Bosons with frustrated hopping on the triangular lattice at filling 1/2

Each site of the infinite triangular lattice holds any number of bosons, n = b†b. A site has 6 neighbours.
H = Σ_⟨ij⟩ K_ij + Σ u_i, with K_ij = b_i†b_j + h.c. and u = 5n(n − 1).
Bound e, the lowest energy per site at mean density ⟨n⟩ = 1/2.

Bounds and percentage ranges are rounded outwards (lower ends down, upper ends up). Gaps and other percentages come from the printed numbers.

Anderson's bound writes H as a sum of overlapping cluster Hamiltonians h, each at least its lowest level. A chemical potential handles the density: replacing u by v = u + 2n shifts e by 1. Each h conserves N = Σ n, so small N can be diagonalized (levels at or near the minimum are rounded down, to certified floors). For the tail of large N, h is bounded by a sum of one-site floors, since ±K_ij ≤ n_i + n_j.
A bond has h = K₁₂ + (1/6)(v₁ + v₂). On |0, 2⟩, |1, 1⟩, |2, 0⟩ it is [7/3, √2, 0; √2, 2/3, √2; 0, √2, 7/3]. For N = 0…2 the lowest levels are 0, −0.6667, −0.6667. For whole n the floor is (5/6)n² − 1.5n ≥ n − 5/3 on each end, so h ≥ N − 10/3, which is at least −0.3334 from N = 3 on. So e ≥ −1 + 3 × (−0.6667) ≥ −3.001.

Trial states bound e from above. The best Gutzwiller product of one-site states that was found has probabilities P(0), P(1), … ≈ 0.520, 0.461, 0.019, <0.001, … with |⟨b⟩| = 0.63; its phases are optimized over a 3-site cell. From its unrounded amplitudes, on-site energy 0.198 and hopping −1.175 give e ≤ −0.977. Products of clusters of 2 sites, holding 1/6 of the bonds, give −0.984. Those of 3 sites, holding 1/3 of the bonds, give −0.992.

In the table, a cluster's bonds first have equal weights within a class, each with its share of its ends. Then each u, n and bond gets its own weight. The chemical potential is optimized for every entry. Sectors up to the listed N are certified one by one. Gaps from the reweighted bounds to −0.992 are relative to T = 1.18, the size of the hopping energy in the cluster product.
clusters | sites | N ≤ | states in the largest sector | e ≥ (equal) | e ≥ (reweighted) | gap | seconds
bonds | 2 | 24 | 25 | −3.001 | −3.001 | 170% | 0.2
pairs of adjacent bonds | 3 | 5 | 21 | −2.628 | −2.627 | 139% | 0.1
triangles | 3 | 5 | 21 | −1.211 | −1.211 | 19% | 0.06
two triangles on one bond | 4 | 8 | 165 | −1.625 | −1.203 | 18% | 0.5

Once averaged over the lattice's symmetries, a state has the same ⟨n⟩, ⟨u⟩ and ⟨K⟩ throughout each class, and reweighting exploits that. The optimum of the equally weighted two triangles on one bond has these uncertified averages:
part | averages | its best share of the class's u or K
α: 2 sites of degree 2 | ⟨n⟩ = 0.59, ⟨u⟩ = 0.32 | 0.29
β: 2 sites of degree 3 | ⟨n⟩ = 0.44, ⟨u⟩ = 0.03 | 0.71
4 bonds α–β | ⟨K⟩ = −0.88 | 0.67
1 bond β–β | ⟨K⟩ = 0.59 | 0.33
After reweighting, ⟨u⟩ = 0.13 on sites and ⟨K⟩ = −0.44 on bonds. Leaving the weights of n, of u or of the bonds unoptimized gives −1.208, −1.207 or −1.551. With all weights free, also making equivalent sites agree on every P(n) up to n = 4 adds nothing visible. At the reweighted optimum (−1.203) the 4-site cluster has N = 2, and P(n) ≈ 0.513, 0.474, 0.013, <0.001, … on a site of degree 3, against 0.519, 0.463, 0.018, <0.001, … in the cluster product. Thus −1.203 ≤ e ≤ −0.992, and the Gutzwiller bound is too high by 1.2% to 20% of T.

With the hopping scaled by s, using reweighted two triangles on one bond:
s | e ≥ | Gutzwiller e ≤ | its largest |⟨b⟩|
1/4 | −0.267 | −0.201 | 0.54
1/2 | −0.562 | −0.433 | 0.57
3/4 | −0.876 | −0.693 | 0.60
5/4 | −1.541 | −1.279 | 0.64
3/2 | −1.885 | −1.595 | 0.66
2 | −2.590 | −2.256 | 0.67
As e is concave in s, the true hopping energy at s = 1 is at least (−2.59 + 0.992)/1 = −1.598 and at most (−0.992 + 0.267)/0.75 < −0.966.